Periodic minorants for the fluxonium potential 0.25φ² − 6 cos φ

A Josephson junction shunted by an inductor, at zero flux, has H = 4n² + V in units of its charging energy, with V = 0.25φ² − 6 cos φ. Here n = −i d/dφ, and φ runs over the whole line. Bound the two lowest levels, E₀ and E₁.

Bounds, including those on π² and E₁ − E₀, are rounded outwards (lower ones down, upper ones up). Gaps come from the printed numbers.

Replacing the cosine by −6 leaves an oscillator of frequency 2, so E₀ ≥ −5.00 and E₁ ≥ −3.00. To do better, take a whole number M, put z = cos(φ/M), and keep the first J of the positive terms in φ² = M²[2(1 − z) + (1/3)(1 − z)² + (4/45)(1 − z)³ + …], for |φ| ≤ πM. Neumann cuts at ±πM only lower the levels, so in each parity the lesser of the inner level and the least V outside is a lower bound. With M = 3, V > 16.05 outside, as π² > 9.8, and J = 1 gives V ≥ −24z³ + 13.5z + 4.5 inside. The inner problem's lowest even and odd states ψ have the sign of a factor G, so μₜ = ∫zᵗGψ dφ are moments of a positive measure (Handy and Bessis). Write (H − E)Gh(z) = GR, with primes for d/dz. Then ∫GRψ dφ = 0 is their recursion.
For E₀, with G = 1 and μ₀ = 1:
  R = ((4/9)z² − 4/9)h″ + (4/9)zh′ + (−24z³ + 13.5z + 4.5 − E)h
  −24μₜ₊₃ + 13.5μₜ₊₁ + [(1/18)(8t² + 81) − E]μₜ − (4/9)t(t − 1)μₜ₋₂ = 0
  μ₃ = (9 − 2E + 27μ₁)/48
  μ₄ = (89μ₁ − 18Eμ₁ + 243μ₂)/432
  μ₅ = (473 − 162E + 2187μ₁ + 1808μ₂ − 288Eμ₂)/6912
At E = −2.77,
  h = z⁷ − 2z⁵ + z⁴ + 0.6z³ − 0.47z + 0.19
  h′ = 7z⁶ − 10z⁴ + 4z³ + 1.8z² − 0.47
  h″ = 42z⁵ − 40z³ + 12z² + 3.6z
  R = −24z¹⁰ + 61.5z⁸ + (4543/900)z⁷ − 41.4z⁶ − (9434/225)z⁵ + (6077/180)z⁴ + (89909/4500)z³ − (7007/600)z² − (239471/90000)z + 1.3813
R is positive for −1 < z < 1, with minimum 8.9×10⁻⁴ at z ≈ 0.884. As h > 0 too, the local energy E + R/h exceeds E, and E₀ > −2.77 (Barta).
For E₁, with G = sin(φ/6) and μ₀ = 1:
  R = ((4/9)z² − 4/9)h″ + ((8/9)z + 4/9)h′ + (−24z³ + 13.5z + 83/18 − E)h
  −24μₜ₊₃ + 13.5μₜ₊₁ + [(1/18)(8t² + 8t + 83) − E]μₜ + (4/9)tμₜ₋₁ − (4/9)t(t − 1)μₜ₋₂ = 0
  μ₃ = (83 − 18E + 243μ₁)/432
  μ₄ = (8 + 99μ₁ − 18Eμ₁ + 243μ₂)/432
  μ₅ = (491 − 162E + 2443μ₁ + 2096μ₂ − 288Eμ₂)/6912
At E = 3.1,
  h = z⁹ + z⁸ − z⁷ + 0.5z⁵ − 0.3z⁴ + 0.9z³ + 0.11z² − 0.43z + 0.263
  h′ = 9z⁸ + 8z⁷ − 7z⁶ + 2.5z⁴ − 1.2z³ + 2.7z² + 0.22z − 0.43
  h″ = 72z⁷ + 56z⁶ − 42z⁵ + 10z³ − 3.6z² + 5.4z + 0.22
  R = −24z¹² − 24z¹¹ + 37.5z¹⁰ + (4951/90)z⁹ + (1081/90)z⁸ − (2144/45)z⁷ − 42.85z⁶ + (17459/900)z⁵ + (3683/180)z⁴ − (32803/9000)z³ − (22909/9000)z² + (3893/18000)z + 407/3750
R is positive for −1 < z < 1, with minimum 0.0053 at z ≈ −0.261. Also h > 0, so E₁ > 3.1.

The table has the best bounds found for other M and J too, each with an exactly checked h. Diagonalization guides the choice of M, E and the highest moment, and the times leave out the lower orders run first. The gap is from E₀'s lower bound to its best upper bound, which is given below, relative to E₁ − E₀ ≈ 6.11.

M | J | highest moment in either parity | E₀ ≥ | E₁ ≥ | gap | seconds
3 | 1 | 20 | −2.6446 | 3.393 | 5.3×10⁻⁴ | 0.4
3 | 2 | 20 | −2.64153 | 3.4628 | 2.9×10⁻⁵ | 0.4
4 | 1 | 24 | −2.6432 | 3.447 | 3.0×10⁻⁴ | 0.5
4 | 3 | 32 | −2.6413569 | 3.46809 | 5.6×10⁻⁷ | 1
5 | 4 | 40 | −2.64135398 | 3.468367 | 7.9×10⁻⁸ | 2
6 | 6 | 40 | −2.641353536 | 3.4683813 | 6.2×10⁻⁹ | 3

For M = 4 and J = 3 the potential is (−2160z⁴ − 16z³ + 2268z² − 528z + 166)/45. Moments up to z⁴, z⁸, z¹², z¹⁶, z²⁰, z²⁴ and z³² give E₀ ≥ −6.1, −3.39, −2.727, −2.6465, −2.64157, −2.6413627 and −2.6413569.

From above, a Gaussian of variance v, and φ times it, have the energies
  1/v + 0.25v − 6 exp(−0.5v)
  3/v + 0.75v − 6(1 − v) exp(−0.5v)

oscillator states of each parity | v | E₀ ≤ | E₁ ≤
1 | 0.6 | −2.628 | 3.68
4 | 0.6 | −2.64119 | 3.482
12 | 1 | −2.641353497 | 3.4683829
45 | 0.8 | −2.641353498 | 3.4683829

So the best bounds put the transition energy E₁ − E₀ in [6.10973479, 6.10973644].